The saturation field of a Heisenberg magnet on an infinite decorated chain of three sites per cell

Site i has spin sᵢ and spin vector Sᵢ (ħ = 1). H is the sum of h over all shifts of the site numbers by multiples of 3. When −BΣᵢ Sᵢᶻ is added, the fully polarized state is a ground state exactly when B ≥ B*. Enclose B* for
  (a) h = 2S₁·S₂ + S₁·S₃ + S₁·S₄ + 2S₁·S₅ + S₂·S₆ + 3S₃·S₆, with all spins 1/2
  (b) h = 2S₁·S₂ + 3S₁·S₃ + 3S₁·S₄ + 2S₁·S₅ + S₂·S₆ + 2S₃·S₆, with spin 2 on site 1; 3/2 on sites 2 and 3
  (c) h = S₁·S₂ + S₁·S₃ + S₁·S₄ + S₁·S₅ + S₂·S₆ + S₃·S₆, with spin 1/2 on sites 1 and 2; 1 on site 3
  (d) h = S₁·S₂ + S₁·S₃ + S₁·S₄ + S₁·S₅ + S₂·S₆ + S₃·S₆, with spin 1/2 on sites 1 and 2; 5/2 on site 3

Bounds are rounded outwards (lower ones down, upper ones up). Percentages come from the rounded numbers as printed.

(a) Put nᵢ = sᵢ − Sᵢᶻ ≥ 0 and let J be the couplings. Counted from the polarized state, the energy is Σ Jnᵢnⱼ + Σ (B − Σⱼ Jsⱼ)nᵢ plus the transverse exchange. With |A|² = A†A, that exchange is the cross part of W/2, where
  W = (3/4)|S₁⁺ + S₂⁺|² + (1/4)|4S₁⁺ + S₃⁺|² + (3/4)|S₁⁺ + S₅⁺|² + (1/4)|4S₂⁺ + S₆⁺|² + 3|S₃⁺ + S₆⁺|² + (3/4)|S₁⁺ + S₄⁺ + S₅⁺|² + (1/4)|S₁⁺ + S₄⁺ + 2S₅⁺|² + translates.
The rest of W is Σ κᵢSᵢ⁻Sᵢ⁺, and Sᵢ⁻Sᵢ⁺ = nᵢ(2sᵢ + 1 − nᵢ) ≤ 2sᵢnᵢ. Both W and Σ Jnᵢnⱼ are nonnegative and can be dropped. So no number of flips lowers the energy once B ≥ Σⱼ Jsⱼ + κᵢsᵢ at every site:
site | Σⱼ Jsⱼ | κᵢ | field
1 | 7/2 | 3/4 + 4 + 3/4 + 3/4 + 3/4 + 1/4 + 1/4 = 15/2 | 29/4
2 | 5/2 | 3/4 + 3/4 + 4 + 3/4 + 1 = 29/4 | 49/8
3 | 4 | 1/4 + 1/4 + 3 + 3 = 13/2 | 29/4
So B* ≤ 29/4.

One magnon, made by Σ uᵢSᵢ⁻, lowers the energy if B < Σ Jsᵢsⱼ(uᵢ − uⱼ)²/Σ sᵢuᵢ². With u = (−1, 1, 6), changing sign from cell to cell,
  B* ≥ [(3/4)·2² + (1/2)·7² + (3/4)·12²]/[1² + (1/2)·6²] = 271/38 ≥ 7.1315.

Hence 7.1315 ≤ B* ≤ 7.25, a gap of 1.7% of the lower bound.

(b) Now
  W = (3/8)|S₁⁺ + 3S₃⁺|² + (15/32)|S₁⁺ + 4S₃⁺|² + |S₁⁺ + S₄⁺|² + (1/4)|4S₂⁺ + S₆⁺|² + 2|S₃⁺ + S₆⁺|² + 2|S₁⁺ + S₄⁺ + S₅⁺|² + translates.
It is enough that B reach these fields:
site | Σⱼ Jsⱼ | κᵢ | field
1 | 45/2 | 3/8 + 15/32 + 1 + 1 + 2 + 2 = 219/32 | 579/16
2 | 19/2 | 4 + 2 = 6 | 37/2
3 | 27/2 | 27/8 + 15/2 + 1/4 + 2 + 2 = 121/8 | 579/16
So B* ≤ 579/16.

With u = (3, 0, −1), changing sign from cell to cell,
  B* ≥ [12·3² + 9·4² + 12·6² + (9/4)·1² + (9/2)·2²]/[2·3² + (3/2)·1²] = 939/26 ≥ 36.1153.

Hence 36.1153 ≤ B* ≤ 36.1875, a gap of 0.20% of the lower bound.

(c) Now
  W = (2/7)|3S₁⁺ + S₃⁺|² + (1/28)|4S₁⁺ + S₃⁺|² + (1/4)|4S₂⁺ + S₆⁺|² + |S₃⁺ + S₆⁺|² + |S₁⁺ + S₄⁺ + S₅⁺|² + translates.
It is enough that B reach these fields:
site | Σⱼ Jsⱼ | κᵢ | field
1 | 3 | 18/7 + 4/7 + 1 + 1 = 36/7 | 39/7
2 | 2 | 4 + 1 = 5 | 9/2
3 | 3 | 2/7 + 1/28 + 1/4 + 1 + 1 = 18/7 | 39/7
So B* ≤ 39/7.

With u = (−2, 1, 3), changing sign from cell to cell,
  B* ≥ [(1/4)·3² + (1/2)·5² + (3/4)·4² + (1/4)·1² + 6²]/[(1/2)·2² + (1/2)·1² + 3²] = 126/23 ≥ 5.4782.

Hence 5.4782 ≤ B* ≤ 5.5715, a gap of 1.7% of the lower bound.

(d) Now
  W = (1/4)|4S₁⁺ + S₃⁺|² + (1/4)|4S₂⁺ + S₆⁺|² + |S₃⁺ + S₆⁺|² + |S₁⁺ + S₄⁺ + S₅⁺|² + translates.
It is enough that B reach these fields:
site | Σⱼ Jsⱼ | κᵢ | field
1 | 9/2 | 4 + 1 + 1 = 6 | 15/2
2 | 7/2 | 4 + 1 = 5 | 6
3 | 6 | 1/4 + 1/4 + 1 + 1 = 5/2 | 49/4
So B* ≤ 49/4.

With u = (−1, 1, 3), changing sign from cell to cell,
  B* ≥ [(1/2)·2² + (5/2)·4² + (25/4)·6²]/[1² + (5/2)·3²] = 534/47 ≥ 11.3617.

Hence 11.3617 ≤ B* ≤ 12.25, a gap of 7.8% of the lower bound.